Rydberg blockade on a triangulated polyhedron with 22 vertices, at detuning Δ = −1

Among 22 atoms, the blockaded pairs are the path 1–2–…–22, 1–3, 1–4, 1–8, 1–9, 2–9, 2–12, 2–13, 3–5, 3–13, 4–6, 4–7, 4–8, 5–13, 5–14, 5–22, 6–20, 6–22, 7–19, 7–20, 8–10, 8–19, 9–11, 9–12, 10–18, 10–19, 11–17, 11–18, 12–15, 12–17, 13–15, 14–16, 14–22, 15–17, 16–21, 16–22, 17–21, 18–21, 19–21, 20–22. No such pair may be doubly excited. In units of half the Rabi frequency, H = −Σ σˣᵢ − Δk on the allowed configurations, where k counts excited atoms and Δ = −1. Bound the lowest energy E₀.

Bounds, including those on Hψ/ψ, ⟨k⟩ and the cliques' levels, are rounded outwards (lower ones down, upper ones up). Widths come from the printed bounds.

Keeping the blockade only inside the cliques {1,2,3}, {4,7,8}, {5,6,22}, {9,11,12}, {10,18,19}, {13,14,15}, {16,17,21}, {20} enlarges the space, which can only lower the energy. Each clique is then a superatom whose drive grows as √size, with lowest level −(−1 + √(1 + 4×3))/2 > −1.303 and −(−1 + √(1 + 4×1))/2 > −0.619, so E₀ ≥ −7×1.303 − 0.619 = −9.74.

Off-diagonal elements are ≤ 0, so E₀ ≥ min Hψ/ψ for any ψ > 0 (Barta). The N(k) configurations with k excitations leave at most F(k) atoms free to be excited. Take ψ = 0.4ᵏ. Then Hψ/ψ (last column) is lowest for an excited set that leaves the most free:
k | N | such a set | its free atoms | F | −k/0.4 + k − 0.4F ≥
0 | 1 | {} | {1…22} | 22 | −8.8
1 | 22 | {1} | {5,6,7,10…22} | 16 | −7.9
2 | 171 | {1,7} | {5,10…18,21,22} | 12 | −7.8
3 | 570 | {1,7,10} | {5,12…17,21,22} | 9 | −8.1
4 | 793 | {1,5,7,10} | {12,15,16,17,21} | 5 | −8
5 | 378 | {1,5,7,10,12} | {16,21} | 2 | −8.3
6 | 36 | {1,5,7,10,12,16} | {} | 0 | −9
So this ψ gives E₀ ≥ −9.00. From above, ψ = 0.35ᵏ weights the rows by N×0.1225ᵏ ≈ 1, 2.70, 2.57, 1.05, 0.179, 0.0104, 0.000122. The unrounded weights give ⟨k⟩ ≥ 1.565, so E₀ ≤ −(−1 + 2/0.35)⟨k⟩ ≤ −7.37.

Now let ψ be any function of k. Barta gives E₀ ≥ −8 if every ratio r(k) = ψ(k+1)/ψ(k) has F(k)r(k) ≤ 8 + k − k/r(k−1). Rounding each down:
  r(0) = 8/22 → 0.3636
  r(1) = (8 + 1 − 1/0.3636)/16 → 0.3906
  r(2) = (8 + 2 − 2/0.3906)/12 → 0.4066
  r(3) = (8 + 3 − 3/0.4066)/9 → 0.4024
  r(4) = (8 + 4 − 4/0.4024)/5 → 0.4119
  r(5) = (8 + 5 − 5/0.4119)/2 → 0.4305
and finally 8 + 6 − 6/0.4305 ≈ 0.063 ≥ 0. This is a tridiagonal eigenproblem with squared off-diagonals (k+1)F(k) = 22, 32, 36, 36, 25, 12. Rayleigh's upper bound replaces F(k) by its mean (k+1)N(k+1)/N(k), giving 22, 2²×171/22 ≈ 31.1, 3²×570/171 ≈ 30.0, 4²×793/570 ≈ 22.3, 5²×378/793 ≈ 11.9, 6²×36/378 ≈ 3.43.

Barta's and Rayleigh's bounds, each optimized separately, with parameters counted after symmetry and widths relative to the 7.4079 that driving provably gains:
  ψ(k), from the two tridiagonal eigenvalues (6 parameters): [−7.9997, −7.3865], 8.3%
  a factor per excited atom (3 parameters): [−8.8744, −7.3914], 20%
  × a function of k (8 parameters): [−7.7971, −7.3972], 5.4%
  × a factor per free atom (11 parameters): [−7.4990, −7.4075], 1.2%
  × second-neighbour pair factors (17 parameters): [−7.4633, −7.4076], 0.75%
  eigenvector (all 1971 configurations): [−7.4080, −7.4079]

Elsewhere ψ(k) gives [−4.34, −4.23] at Δ = −4, [−10.34, −9.22] at Δ = 0, [−17.35, −15.06] at Δ = 2 and [−120.61, −120.17] at Δ = 20. For large Δ the ends approach −6Δ − 12/Δ and −6Δ − 3.43/Δ.